The head of the 3 ← 0 band of ²⁷Al¹²C

For the ⁴Σ⁻ state of ²⁷Al¹²C, with electron spin ignored, let ρ = r/(1.973 Å) > 0 be the scaled bond length and z = 1 − 1/ρ. At rotational quantum number J, in cm⁻¹,

H_J = 0.5214(−d²/dρ² + J(J + 1)/ρ²) + V, V = 200600z² − 183000z³ − 131000z⁴ − 144000z⁵ + 2600000z⁶.

The constant B = 0.5214 belongs to the reduced mass 8.3059 u. V was fitted to CCSD(T)/def2-TZVPP energies from 1.70 to 2.46 Å (rms error 3 cm⁻¹ about its unrounded minimum) and made to keep a single well outside that range; the rounded numbers define H_J.

Its eigenvalues are E(v, J), v = 0, 1, …. The R branch has lines R(J) = E(3, J + 1) − E(0, J). Find a J at which they stop rising and turn back, and prove it. All claims are about this model, not about experiment.

Bounds, including derived ones, are rounded outwards (lower ones down, upper ones up). Widths come from the rounded bounds, not all of which are printed.

An uncertified grid solution has rotational constants B₀ = 0.51898 and B₃ = 0.50443. With m = J + 1 the lines are then near 1889.69 + 1.02341m − 0.01455m², highest at J ≈ 34.2. The centrifugal term −4Dm³, with D = 0.5214²/200600 = 1.36×10⁻⁶, moves this to 33.501, and the grid's own lines peak at J = 33. A proof needs opposite signs for

R(33) − R(32) = E(3, 34) − E(3, 33) − E(0, 33) + E(0, 32),
R(34) − R(33) = E(3, 35) − E(3, 34) − E(0, 34) + E(0, 33).

Upper bounds alone decide neither. Sharp lower bounds up to v = 3 need a rough one on v = 4. Sturm's theorem gives V ≥ 152700(z − 0.002)² − 3 on z < 1. This Kratzer potential has the exact levels 152700·0.998²·(1 − g/n²) − 3, with g = 152700/0.5214 = 292865.362 and n = v + ½ + √(g + (J + ½)²). Hence E(4, 32) ≥ 3028.3 (n = 546.645379), E(4, 33) ≥ 3061.4 (n = 546.706245), E(4, 34) ≥ 3095.6 (n = 546.768948) and E(4, 35) ≥ 3130.8 (n = 546.833488).

At J = 34, the 4 functions ρ^(610.6 + k) exp(−602ρ), k = 0, 1, 2, 3, have Ritz values θ = 938.0513, 1570.7812, 2195.2306, 2811.5670, rounded up. The residuals (H − θᵢ)φᵢ of the Ritz vectors have the Gram matrix

G ≈ [20.0066, −92.1661, 6.53566, 2.97708; −92.1661, 436.757, −143.136, 66.4918; 6.53566, −143.136, 1132.29, −381.760; 2.97708, 66.4918, −381.760, 2165.92].

The distances to 3095.6 are d = 2157.55, 1524.82, 900.369, 284.033. Lehmann's lower bounds are the eigenvalues of the matrix form of Temple's formula,

θᵢδᵢⱼ − Gᵢⱼ/√(dᵢdⱼ) ≈ [938.0420, 0.0508, −0.0047, −0.0038; 0.0508, 1570.4947, 0.1222, −0.1010; −0.0047, 0.1222, 2193.9729, 0.7549; −0.0038, −0.1010, 0.7549, 2803.9413],

namely E(0, 34) ≥ 938.0419, E(1, 34) ≥ 1570.4946, E(2, 34) ≥ 2193.9720 and E(3, 34) ≥ 2803.9422.

The table's first two rows take their upper bounds from ρ^610.6 to ρ^613.6, times exp(−602ρ), and each later row adds one power at either end. Widths of enclosures are relative to 2B = 1.0428, the spacing of lines near the band's origin. Bounds that are not printed are kept to 7 decimals. Lehmann's times leave out optimizing the Kratzer potential and the exponents.

lower bounds | width of E(0, 34) | width of E(3, 34) | R(33) − R(32) | R(34) − R(33) | time
Kratzer | 4460% | 25200% | [−309, 310] | [−309, 309] | 200 ms
Lehmann, 4 functions | 0.90% | 731% | [−8, 8] | [−8, 8] | 20 ms
Lehmann, 6 functions | 0.0020% | 704% | [−8, 8] | [−8, 8] | 30 ms
Lehmann, 8 functions | 9.6×10⁻⁶% | 1.4% | [0.015, 0.045] | [−0.015, 0.015] | 30 ms
Lehmann, 10 functions | 9.6×10⁻⁶% | 0.048% | [0.02963, 0.03059] | [−0.0007, 0.0005] | 40 ms
Lehmann, 12 functions | 9.6×10⁻⁶% | 0.0011% | [0.030123, 0.030146] | [−0.000102, −0.000078] | 50 ms
Lehmann, 14 functions | 9.6×10⁻⁶% | 9.6×10⁻⁶% | [0.0301344, 0.0301349] | [−0.0000901, −0.0000897] | 60 ms

Both signs are first decided with 12 functions. The last row gives

J | E(0, J) | E(3, J + 1) | R(J)
32 | [868.9077886, 868.9077887] | [2776.3301750, 2776.3301752] | [1907.4223863, 1907.4223866]
33 | [902.9657282, 902.9657283] | [2810.4182493, 2810.4182494] | [1907.4525210, 1907.4525212]
34 | [938.0433728, 938.0433729] | [2845.4958040, 2845.4958041] | [1907.4524311, 1907.4524313]

So the R branch of ²⁷Al¹²C turns back at J = 33, about 17.8 cm⁻¹ above the band's origin. The rigid estimate 34.2 is 1 line too late, and the corrected one, 33.501, is 1 line too late.

Gaps and ratios use the printed bounds unless stated. Intermediate decimals and uncertified values are each rounded from full precision, but the formula for the lines and both estimates of J use the printed constants.